Local energies of the spin-3/2 Heisenberg bond-alternating chain with a staggered field along z

Each cell n ∈ ℤ has spins aₙ and bₙ of length 3/2 (ħ = 1), and

H = Σₙ [aₙ·bₙ + 0.5 bₙ·aₙ₊₁ + 0.25 aᶻₙ − 0.25 bᶻₙ].

Bound the ground-state energy per cell, e, by Barta's inequality with Jastrow functions.

Bounds are rounded outwards (lower ones down, upper ones and ⟨H⟩ up), but a fraction's decimal after ≈ is rounded to the nearest. Gaps come from the printed bounds.

Turning every aₙ by π about z leaves no positive off-diagonal element. The ground state is then nonnegative, so for any ψ > 0, e is an average of the local energy Hψ/ψ per cell over configurations, and at least its minimum. For spins of length s and z component m, put ψ = φ Π √binomial(2s, s + m). A step from m to m ± 1 then contributes s ∓ m in place of a square root. A pattern lists the sites in the order a₁, b₁, a₂, … and repeats. Single and double arrows are m = ±½ and ±3/2.

For φ = 1 the local energy is 3.375 on ⇑⇑, −0.875 on ⇑↑, −5.125 on ⇑↓, −9.375 on ⇑⇓, −6.125 on ↓⇑ and −10.875 on ⇓⇑, and a search of all patterns finds nothing lower than −10.875.

For φ = Πₙ u^(bᶻₙ) v^((aᶻₙ)² + (bᶻₙ)²), lowering aᶻₙ and raising bᶻₙ multiplies φ by u v^(−2aᶻₙ + 2bᶻₙ + 2); lowering bᶻₙ and raising aᶻₙ₊₁, by u⁻¹ v^(−2bᶻₙ + 2aᶻₙ₊₁ + 2) (with the values before the move).

pattern | local energy | at u = 5/4, v = 4/3
⇑⇑ | 3.375 | 3.3750
⇑↑ | 1.375 − 2.25u | −1.4375
⇑↓ | −0.625 − 4.5uv⁻² | −3.7891
⇑⇓ | −2.625 − 6.75uv⁻⁴ | −5.2947
↑↓ | −0.125 − 0.75u⁻¹v⁴ − 3u | −5.7713
↓↑ | −0.625 − 3u⁻¹ − 0.75uv⁴ | −5.9880
⇓⇑ | −4.125 − 6.75u⁻¹v⁻⁴ | −5.8336

Each piece of the local energy depends on at most two consecutive spins, so a configuration is a path through overlapping words, and the lowest is a cycle. The table shows a few, including the lowest from a search of them all, the pattern ↓↑, so e ≥ −6467/1080 ≈ −5.9880.

For φ = Πₙ u^(bᶻₙ) v^(2 aᶻₙbᶻₙ) w^(2 bᶻₙaᶻₙ₊₁), lowering aᶻₙ and raising bᶻₙ multiplies φ by u v^(2aᶻₙ − 2bᶻₙ − 2) w^(−2bᶻₙ₋₁ + 2aᶻₙ₊₁); lowering bᶻₙ and raising aᶻₙ₊₁, by u⁻¹ v^(−2aᶻₙ + 2bᶻₙ₊₁) w^(2bᶻₙ − 2aᶻₙ₊₁ − 2).

pattern | local energy | at u = 13/9, v = 4/5, w = 10/11
⇑⇑ | 3.375 | 3.3750
⇑↑ | 1.375 − 1.5uw² − 0.75uv² | −1.1090
⇑↓ | −0.625 − 3uv²w⁴ − 1.5uv⁴w² | −3.2527
⇑⇓ | −2.625 − 4.5uv⁴w⁶ − 2.25uv⁶w⁴ | −4.7098
↓↑ | −0.625 − 2u⁻¹w² − u⁻¹v² − 0.5uv⁻⁴w⁻² − 0.25uv⁻²w⁻⁴ | −5.172003
⇓⇑ | −4.125 − 4.5u⁻¹v⁴w⁶ − 2.25u⁻¹v⁶w⁴ | −5.1242
⇑⇑⇓⇓ | 1.125 − 1.125(u⁻¹v⁻⁶w⁴ + uv⁻⁶w⁴) | −5.1382
↑↓⇓⇑ | −1.125 − 0.25u⁻¹v⁻⁴w⁶ − 0.75u⁻¹v² − 2.25u⁻¹v⁴w⁻² − uw⁻⁶ | −5.0268

With words of four spins, the search finds no cycle below the pattern ↓↑, so e ≥ −5.1721.

A matrix-product state of bond dimension 32 gives e ≤ −4.895. Each row below optimizes one factor for every product of z components of its type, but for the conserved total, whose factor affects only ⟨H⟩ and is tuned for that. Distances count places in the order above. The factors printed above were simplified, so a row of the same type can do better. A gap is the distance to −4.895 as a fraction of |e| ≈ 4.895.

products | factors | e ≥ | gap | some lowest patterns | ⟨H⟩ in ψ | time without ⟨H⟩
one site, degree ≤ 2 | 3 | −5.820 | 19% | ↑↓, ↓↑, ⇓⇑ | −3.059 | 0.01 s
pairs, distance ≤ 1 | 5 | −5.124 | 4.7% | ↓↑, ⇓⇑, ⇑⇑⇓⇓ | −4.410 | 0.04 s
pairs, distance ≤ 2 | 7 | −5.124 | 4.7% | ↓↑, ⇓⇑, ⇑⇑⇓⇓ | −4.381 | 0.06 s
degree ≤ 4, distance ≤ 1 | 17 | −4.999 | 2.1% | ⇑⇓, ↑↓, ↓↑ | −4.445 | 0.3 s

So local energies and that state give −4.999 ≤ e ≤ −4.895. The lower bound comes from the optimized factors of the row “degree ≤ 4, distance ≤ 1”, by a separate certificate that is not printed. For comparison, locally translation-invariant density matrices on five spins give e ≥ −4.910 (3 s), a gap of 0.015, which is 6.9 times narrower than the 0.104 of local energies. Altogether, with those density matrices, −4.910 ≤ e ≤ −4.895.